The quadrupole polarizability of a two-scale Coulomb well, in two dimensions

One particle moves in the 2D continuum with H = −½∇² + V and V = −1/(8r) + [15/32 − 3/(8r)]/[1 + (1/4) exp(3r/4)]. The positive function ψ = exp(−r) + (1/4) exp(−r/4) solves Hψ = Eψ with E = −1/32, and so is the ground state. For W = r² cos 2φ, bound α = 2⟨Wψ|(H − E)⁻¹|Wψ⟩/⟨ψ|ψ⟩ from both sides, using only averages in ψ. Bounds are rounded outwards. Widths are taken from the printed bounds; other table entries, intermediate steps and diagnostics use unrounded values.

As an exception, percentages come from the printed numbers.

The density ψ² has ⟨r²⟩ = 38019/4100, ⟨r³⟩ = 658527/10250, ⟨r⁴⟩ ≈ 606.834, ⟨r⁵⟩ ≈ 7123.32 and ⟨r⁶⟩ ≈ 98881.1. With u = rψ′/ψ, ⟨u²r²⟩ = 895179/20500, ⟨u²r³⟩ ≈ 468.902 and ⟨u²r⁴⟩ ≈ 6299.25, and by parts ⟨2urᵏ⟩ = −(k + 2)⟨rᵏ⟩. The angular factor Y = cos 2φ has mean square 1/2, and −r²∇²Y = 4Y.

For a trial response Fψ, the energy above E is ½⟨|∇F|²⟩, so Hylleraas's principle reads α ≥ ⟨4FW − |∇F|²⟩. With F = f(r)Y this is (1/2)⟨4fr² − f′² − 4f²/r²⟩. The best multiple of r² gives Kirkwood's α ≥ (1/2)×1213.7²/(76038/1025) ≈ 9928. Adding r³ gives the matrix [74.1834, 642.465; 642.465, 7888.84] and source v = (1213.67, 14246.6), so f = 2.444 r² + 1.607 r³ and α ≥ (1/2)×25858.9 ≈ 12929.

From above, take any flow J that carries the induced charge, −∇·(ψ²J) = 2ψ²W. Then ⟨4FW − |∇F|²⟩ = ⟨|J|² − |J − ∇F|²⟩, so α ≤ ⟨|J|²⟩ (Thomson's principle), with no need for a gap. For J = aY r̂ + br∇Y, any a(r) fixes 4b = 2r³ + ra′ + (1 + 2u)a, and α ≤ (1/2)⟨a² + 4b²⟩. A purely angular flow gives α ≤ (1/2)⟨r⁶⟩ ≈ 49450. For a = cr, the bound is (1/8)[395524 − 2×(24880182/5125)c + Bc²], with B = 4×(895179/20500) − 8×(38019/4100) = 514989/5125. At c ≈ 48.31 it is α ≤ 20130. Two terms have B = [100.486, 911.909; 911.909, 11239.8] and the source 4v, so a = 8.726 r + 4.362 r² and α ≤ 13073.

With n terms on each side (powers 2, 3, 4, 5, … in f, and one lower in a):
n | ms | α ≥ | α ≤ | width/α
1 | 1 | 9900 | 20200 | 79%
2 | 3 | 12920 | 13080 | 1.2%
3 | 4 | 12963 | 13026 | 0.49%
4 | 8 | 12971 | 12997 | 0.20%
6 | 17 | 12972.8 | 12980.8 | 0.062%
8 | 32 | 12974.1 | 12980.4 | 0.049%
12 | 67 | 12975.35 | 12976.34 | 0.0076%

Before rounding, the width is exactly ⟨|J − ∇F|²⟩. The flow accounts for 70% of it at n = 1 and 65% at n = 2. Kirkwood's value, 9928.02, is 23% too low. Read backwards with the last row, Unsöld's α ≤ 2⟨W²⟩/Δ limits the gap Δ from E to this channel's spectrum to at most 0.04677, which says less than the continuum's threshold, 1/32 above E.